The quadrupole moment Θ_xx of HSAs from energy bounds alone

HSAs lies in the yz plane, with z pointing from S to As and H on the +y side. It has S–H = 1.38 Å, S–As = 2.13 Å and ∠HSAs = 106°. Ĥ is the Coulomb Hamiltonian of 8 electrons (42 more are frozen) in 8 orbitals: 17a′² 18a′² 6a″² 19a′² of Hartree–Fock (RHF) in cc-pVDZ, and the span of their 4 most occupied MP2 natural virtuals. Its rounded integrals define a finite-basis problem, not the continuum one. Energies are in mEh, with totals counted from E(RHF) = −2632.247 Eh. The Fock levels are 17a′ −545 (57% on S), 18a′ −433 (55% on S), 6a″ −414 (87% on S), 19a′ −290 (93% on As), 7a″ 101 (81% on As), 20a′ 252 (59% on As), 21a′ 343 and 22a′ 623. Percentages are uncertified weights of orbitals on atoms and, below, of vectors in excitations i → a of the RHF determinant (only the largest are listed).

ψ is the lowest of 924 ¹A′ states (in Cs), and A is the quadrupole moment Θ_xx, ½Σq(3x² − r²) over all charges q, about the centre of nuclear charge (in ea₀²). Operators are projected on these states. Enclose ⟨A⟩ in ψ from the concavity of the lowest energy of Ĥ + λA, using a sharp floor under the second level and these trial states, found anew at each λ in fixed orbitals: configuration interaction truncated by excitation rank. Bounds are rounded outwards. Widths are taken from the printed bounds; other table entries, intermediate steps and diagnostics use unrounded values.

As exceptions, the worked example's bounds on ⟨A⟩, its δ, each λ* and ratios quoted in the text come from the printed numbers. The Ritz bound U is rounded up, and Temple's L down.

Shell by shell, RHF gives −23.006 (nuclei and frozen electrons) + 2×4.866 (17a′) + 2×4.050 (18a′) + 2×0.587 (6a″) + 2×2.940 (19a′) ≈ 1.88. A's spectrum lies between A₋ = −13.7 and A₊ = 15.9. With ψ as a trial state, the lowest ¹A′ level of Ĥ + λ(A − 1.9) obeys E₀(λ) ≤ E₀(0) + λ(⟨A⟩ − 1.9). So ⟨A⟩ is enclosed by a Ritz bound U ≥ E₀(0) and Temple's L = E − σ²/(β − E) ≤ E₀(±λ), where E and σ are a trial state's mean energy and spread. β is the second level (at λ = 0, 68% 19a′ → 20a′) rounded down, and is proved by an untimed Cholesky factorization after lifting the lowest state. λ is in mEh per ea₀².

CISDT (299 functions) has U = −53.4. At λ = 20, L = −75.30 − 69.741²/(86 + 75.30) ≈ −105.5, so ⟨A⟩ ≥ 1.9 + (−105.5 + 53.4)/20 ≈ −0.8. At λ = −20, L = −60.27 − 53.597²/(202 + 60.27) ≈ −71.3, so ⟨A⟩ ≤ 1.9 + (−53.4 + 71.3)/20 ≈ 2.8.
λ | E | σ | β | L | ⟨A⟩
−100 | −325.9 | 67.3 | −100 | −346.0 | ≤ 4.9
−50 | −121.6 | 47.4 | 147 | −130.0 | ≤ 3.5
−20 | −60.3 | 53.6 | 202 | −71.3 | ≤ 2.8
−10 | −53.3 | 58.5 | 208 | −66.4 | ≤ 3.2
−5 | −52.4 | 61.0 | 209 | −66.7 | ≤ 4.6
0 | −53.4 | 63.3 | 207 | −68.9 | –
5 | −56.2 | 65.4 | 201 | −72.9 | ≥ −2.0
10 | −60.8 | 67.1 | 167 | −80.6 | ≥ −0.9
20 | −75.3 | 69.7 | 86 | −105.5 | ≥ −0.8
50 | −181.4 | 131 | −157 | −886.8 | ≥ −14.8
100 | −716.6 | 146 | −584 | −877.3 | ≥ −6.4

Summed over excited states, the uncertified curvature −E₀″(0) is χ = 2×0.731²/263 (68% 19a′ → 20a′) + 2×1.80²/282 (52% 6a″ → 7a″) + 2×0.975²/302 (80% 19a′² → 7a″²) + 2×1.84²/473 (42% 18a′ → 20a′) + … ≈ 0.0716. If the uncertainty δ = U − L(0) = 15.5 and χ stayed constant, ±λ would give a width of 2δ/λ + χλ, which is least, 3.0, at λ* = √(31.0/0.0716) ≈ 21. Of the actual 3.6, rounding aside, about 53% comes from the errors of L, 41% from curvature and the rest from the error of U. Upper bounds E cannot replace L: doing so at λ = ±0.5 would claim [1.503, 1.539], and miss the true 1.492.

For each trial space, trying round λ in a range set by λ*, the excitation gap and A's spread, and with the width in units of 0.387, the distance from RHF's 1.879 to the uncertified true 1.492:
trial | dimension | ms each | δ | λ* | best λ tried | lower | upper | width
RHF | 1 | <0.1 | 310 | 93 | 10, −50 | A₋ | A₊ | 76
CISD | 87 | 0.6 | 22 | 25 | ±20 | −1.5 | 3.6 | 13
CISDT | 299 | 5 | 16 | 21 | ±20 | −0.8 | 2.8 | 9.3
CISDTQ | 625 | 29 | 0.67 | 4.3 | ±5 | 1.18 | 1.81 | 1.6
CISDTQ5 | 837 | 62 | 0.26 | 2.7 | ±2 | 1.28 | 1.69 | 1.1
CISDTQ56 | 913 | 75 | 0.0034 | 0.31 | ±0.2 | 1.467 | 1.516 | 0.13

From CISDT to CISDTQ56, δ shrinks 4700-fold and the width 73-fold. The RHF value, 1.8793, is first excluded by CISDTQ, and CISDTQ56 proves that correlation in this space lowers ⟨A⟩ by 0.363 to 0.413 ea₀². ⟨A⟩ is positive, as CISDTQ is the first to prove. Of the uncertified shift, −0.387, changes of occupation (chiefly 18a′ −0.031, 6a″ −0.038, 7a″ +0.042, 20a′ +0.032 and 21a′ +0.024) supply −0.059. The other −0.328 is off-diagonal, A_pq times the density matrix, with its largest term from 6a″–7a″ (2×2.13×(−0.0719) ≈ −0.31).

Varying ∠HSAs, with new orbitals but λ kept near its best value above, CISDTQ56 gives:
∠HSAs | RHF value | β − U | δ | λ | lower | upper
90° | 2.08 | 252 | 0.0032 | ±0.5 | 1.719 | 1.764
106° | 1.88 | 262 | 0.0034 | ±0.2 | 1.467 | 1.516
120° | 1.69 | 254 | 0.0037 | ±0.2 | 1.244 | 1.298
140° | 1.34 | 202 | 0.0044 | ±0.2 | 0.895 | 0.958

So ⟨A⟩ falls at each step from 90° to 140°.